How a potential on Cl polarizes the rest of HNCl⁺

HNCl⁺ lies in the yz plane, with z pointing from N to Cl and H on the +y side. It has N–H = 1.05 Å, N–Cl = 1.57 Å and ∠HNCl = 109°. Ĥ is the Coulomb Hamiltonian of 12 electrons (12 more are frozen) in 9 orbitals: 6a′² 7a′² 8a′² 9a′² 2a″² 10a′² of Hartree–Fock (RHF) in cc-pVDZ, and the 3 virtual combinations closest to the STO-3G space. Its rounded integrals define a finite-basis problem, not the continuum one. Energies are in Eh, with totals counted from E(RHF) = −514.064 Eh. The Fock levels are 6a′ −1.650 (48% on N), 7a′ −1.307 (49% on Cl), 8a′ −1.025 (49% on N), 9a′ −0.923 (58% on N), 2a″ −0.852 (75% on Cl), 10a′ −0.759 (70% on Cl), 3a″ −0.275 (75% on N), 11a′ 0.018 (53% on Cl) and 12a′ 0.197 (62% on H). Percentages are uncertified weights of orbitals on atoms and, below, of vectors in excitations i → a of the RHF determinant (only the largest are listed).

ψ is the lowest of 1316 ¹A′ states (in Cs), with energy E₀. Let O_b be the number of valence electrons on atom b, in Löwdin-orthogonalized projections of the valence STO-3G functions. Adding −εO_a to Ĥ, where a is Cl, changes ⟨O_b⟩ by εR_b to first order. Bound R_b, first when b is H. Bounds are rounded outwards. Widths are taken from the printed bounds; other table entries, intermediate steps and diagnostics use unrounded values.

As an exception, the self-response's ratio to the uncoupled one comes from the printed numbers. Its range is rounded outwards.

R_b = 2⟨f|K⁻¹|g⟩, where K = Ĥ − E₀, and f and g are the parts of O_aψ and O_bψ orthogonal to ψ. An untimed diagonalization, then verified, supplies ψ and the gap in K ⪰ Δ for each symmetry in which f has a part:
symmetry | states | lowest state | Δ | f consists of | ‖f‖ | ‖g‖ | ⟨f, g⟩
¹A′ | 1315 | 64% 10a′² → 3a″² | 0.195 | 35% 2a″ → 3a″ and 25% 6a′ → 11a′ | 0.7482 | 0.6197 | −0.0509

For any x and y, with residuals r = f − Kx and s = g − Ky, J = ⟨f, y⟩ + ⟨x, s⟩ is off by ⟨r|K⁻¹|s⟩. As ‖2K⁻¹ − 1/Δ‖ ≤ 1/Δ, R_b lies in 2J + (⟨r, s⟩ ± ‖r‖‖s‖)/Δ (Barnsley–Robinson). With x = y = 0 this is (−0.05094 ± 0.7482×0.6197)/0.195 ≈ [−2.64, 2.12]. Taking x = f/ω, with f's mean excitation energy ω = 0.895, and y likewise, gives −0.2168 + (−0.009701 ± 0.3226×0.1598)/0.195 ≈ [−0.54, 0.00]. Later rows make J stationary in larger spaces: the span of O_cψ over all atoms c, or excitations of the determinant. Widths are relative to the uncertified R_b = −0.277.
x and y | dimension | ms | 2J | centre shift | ± | R_b | relative width | R_a
x = y = 0 | 0 | 8 | 0 | −0.261 | 2.378 | [−2.64, 2.12] | 1720% | [0.00, 5.75]
x ∝ f, y ∝ g | 1 | 13 | −0.217 | −0.05 | 0.264 | [−0.54, 0.00] | 195% | [1.25, 2.32]
span of all O_cψ | 2 | 14 | −0.217 | −0.115 | 0.248 | [−0.58, −0.08] | 181% | [1.26, 2.30]
singles | 11 | 26 | −0.22 | −0.069 | 1.239 | [−1.53, 0.95] | 895% | [1.10, 5.30]
up to doubles | 105 | 27 | −0.262 | 0.024 | 0.984 | [−1.23, 0.75] | 715% | [1.28, 4.44]
up to triples | 395 | 31 | −0.275 | 0.007 | 0.149 | [−0.42, −0.11] | 112% | [1.57, 2.35]
up to quadruples | 890 | 68 | −0.2791 | 0.0218 | 0.0373 | [−0.295, −0.220] | 27% | [1.62, 1.76]
up to quintuples | 1215 | 110 | −0.2768 | 0.00038 | 0.0015 | [−0.2780, −0.2749] | 1.1% | [1.635, 1.652]

2J is no bound off the diagonal: it is too high in the row 'x ∝ f, y ∝ g' and too low in 'up to quadruples'. The 2 vectors made from the correlated ψ give an interval 4.0 times narrower than the 105 excitations of the determinant.

For all atoms, beside the uncertified sum over uncoupled RHF orbitals:
b | bonds from Cl | ⟨f, g⟩ | uncoupled | x ∝ f, y ∝ g | span of all O_cψ | up to quintuples | first of all the trial spaces to fix the sign
Cl | 0 | 0.5598 | 2.121 | [1.25, 2.32] | [1.26, 2.30] | [1.635, 1.652] | x ∝ f, y ∝ g
N | 1 | −0.5089 | −2.100 | [−1.89, −0.97] | [−1.90, −0.99] | [−1.376, −1.358] | x ∝ f, y ∝ g
H | 2 | −0.0509 | −0.021 | [−0.54, 0.00] | [−0.58, −0.08] | [−0.2780, −0.2749] | span of all O_cψ

Alternation of the sign with the number of bonds provably fails at H. By the best bounds on R_a, the self-response is 0.77 to 0.78 times the uncoupled one.